A ground-state bootstrap for a spin-½ chain with YXY, ZZ and Z terms

Each site n ∈ ℤ has a spin ½, with Pauli matrices Xₙ, Yₙ, Zₙ, and

H = Σₙ [−YₙXₙ₊₁Yₙ₊₂ − 0.5 ZₙZₙ₊₁ − Zₙ].

Without a trial state, bound ⟨YₙXₙ₊₁Yₙ₊₂⟩ and the energy per site, e, in every translation-invariant ground state.

Bounds are rounded outwards (lower ones down, upper ones up). Widths and percentages come from the printed bounds.

A ground state is stationary and no local operator A can lower its energy, so ⟨[H, A]⟩ = 0 and ⟨A†[H, A]⟩ ≥ 0. Here

[H, Xₙ] = 2i(−Yₙ − 0.5Zₙ₋₁Yₙ − 0.5YₙZₙ₊₁ + Yₙ₋₂Xₙ₋₁Zₙ + ZₙXₙ₊₁Yₙ₊₂),
[H, Yₙ] = 2i(Xₙ + 0.5Zₙ₋₁Xₙ + 0.5XₙZₙ₊₁ − Yₙ₋₁ZₙYₙ₊₁),
[H, Zₙ] = 2i(−Yₙ₋₂Xₙ₋₁Xₙ + Yₙ₋₁YₙYₙ₊₁ − XₙXₙ₊₁Yₙ₊₂).

A semidefinite program over locally translation-invariant density matrices on four spins gives only ⟨YₙXₙ₊₁Yₙ₊₂⟩ ≥ −1. Each line adds one equation, or the real part of one inequality, rescaled and with its strings translated to the origin. It was picked for its gain and brevity, from up to 12 violated ones tried at that step. Its value at the previous optimum and the program's new bound follow. Any last steps that gained almost nothing are left out.
- A = Z₁X₂ + iZ₁Y₂: ⟨2Z₁Z₂ + 5Y₁X₂Y₃ − 2Y₁X₂Y₃Z₄⟩ ≥ 2 (was −5.00), and now ⟨YₙXₙ₊₁Yₙ₊₂⟩ ≥ −0.158.
- A = Z₁ + Z₁Z₂: ⟨5Y₁X₂Y₃ + 2Y₁X₂Y₃Z₄⟩ ≥ 0 (was −2.16), and now ⟨YₙXₙ₊₁Yₙ₊₂⟩ ≥ −0.001.
- A = Y₁X₂ + iY₁Y₂: ⟨3Z₁ + 3Y₁X₂Y₃ − Z₁Z₂Z₃⟩ ≥ 2 (was 0.62), and still ⟨YₙXₙ₊₁Yₙ₊₂⟩ ≥ −0.001.
- A = Y₁Y₂Y₃: ⟨2Z₁ − 2X₁Y₂Y₃ − 2Y₁X₂Y₃ − 2Y₁Y₂X₃ + 2Y₁Z₂Y₄ + 2Y₁Z₃Y₄ − Y₁Y₂X₃Z₄ − Z₁X₂Y₃Y₄⟩ = 0 (was 2.00), and now ⟨YₙXₙ₊₁Yₙ₊₂⟩ ≥ 0.048.

Starting afresh from ⟨YₙXₙ₊₁Yₙ₊₂⟩ ≤ 1:
- A = Y₁Y₂Y₃: ⟨2Z₁ − 2X₁Y₂Y₃ − 2Y₁X₂Y₃ − 2Y₁Y₂X₃ + 2Y₁Z₂Y₄ + 2Y₁Z₃Y₄ − Y₁Y₂X₃Z₄ − Z₁X₂Y₃Y₄⟩ = 0 (was −2.00), and now ⟨YₙXₙ₊₁Yₙ₊₂⟩ ≤ 0.938.

Starting afresh from e ≤ 1.197:
- A = Z₁X₂ + iZ₁Y₂: ⟨2Z₁Z₂ + 5Y₁X₂Y₃ − 2Y₁X₂Y₃Z₄⟩ ≥ 2 (was −5.45), and now e ≤ 0.501.
- A = 2Y₁X₂ + iY₁Y₂: ⟨8Z₁ + Z₁Z₂ + 6Y₁X₂Y₃ − 2Z₁Z₂Z₃⟩ ≥ 4 (was −5.00), and now e ≤ −0.333.
- A = X₂ + 2iY₂ + iZ₁Y₂: ⟨2Z₁ + 10Z₁Z₂ − Z₁Z₃ + 8Y₁X₂Y₃ − 2Y₁Y₂X₃ + 2Z₁Z₂Z₃⟩ ≥ 5 (was −0.92), and now e ≤ −0.548.

The state may be averaged over complex conjugation and over the Pauli strings that commute with H, which settles many equations. With the remaining ones that fit the window (for single strings A within it), and the inequalities of all A on k adjacent spins, the bounds are as follows. Widths are those of e, relative to the estimate |e| ≈ 1.62923 from the trial state below.

spins | k | equations | ⟨YₙXₙ₊₁Yₙ₊₂⟩ | e | width / |e| | time
3 | 1 | 0 | −0.001 to 1 | −1.915 to 0.501 | 148% | 0.04 s
4 | 2 | 1 | 0.088 to 0.916 | −1.667 to −1.072 | 37% | 0.08 s
5 | 3 | 4 | 0.192 to 0.615 | −1.649 to −1.463 | 11% | 0.2 s
6 | 4 | 28 | 0.240 to 0.342 | −1.649 to −1.615 | 2.1% | 7 s

A matrix-product state of bond dimension 32 has ⟨YₙXₙ₊₁Yₙ₊₂⟩ = 0.2679 and proves e ≤ −1.62923. On six spins:

conditions | ⟨YₙXₙ₊₁Yₙ₊₂⟩
equations only | −0.891 to 0.775
equations, k = 1 | −0.001 to 0.775
equations, k = 2 | 0.174 to 0.763
equations, k = 3 | 0.218 to 0.412
equations, k = 4 | 0.240 to 0.342
e ≤ −1.62923 only | 0.208 to 0.484
equations, k = 4, e ≤ −1.62923 | 0.262 to 0.342

The interval from commutators, of width 0.102, is 2.7 times narrower than the one from the trial energy, of width 0.276. On six spins positivity alone gives e ≥ −1.649, and commutators add nothing to these digits. Without a trial state, the best bounds are 0.240 ≤ ⟨YₙXₙ₊₁Yₙ₊₂⟩ ≤ 0.342 and −1.649 ≤ e ≤ −1.615. They come from the first table's row for six spins. The programs' certificates are not printed.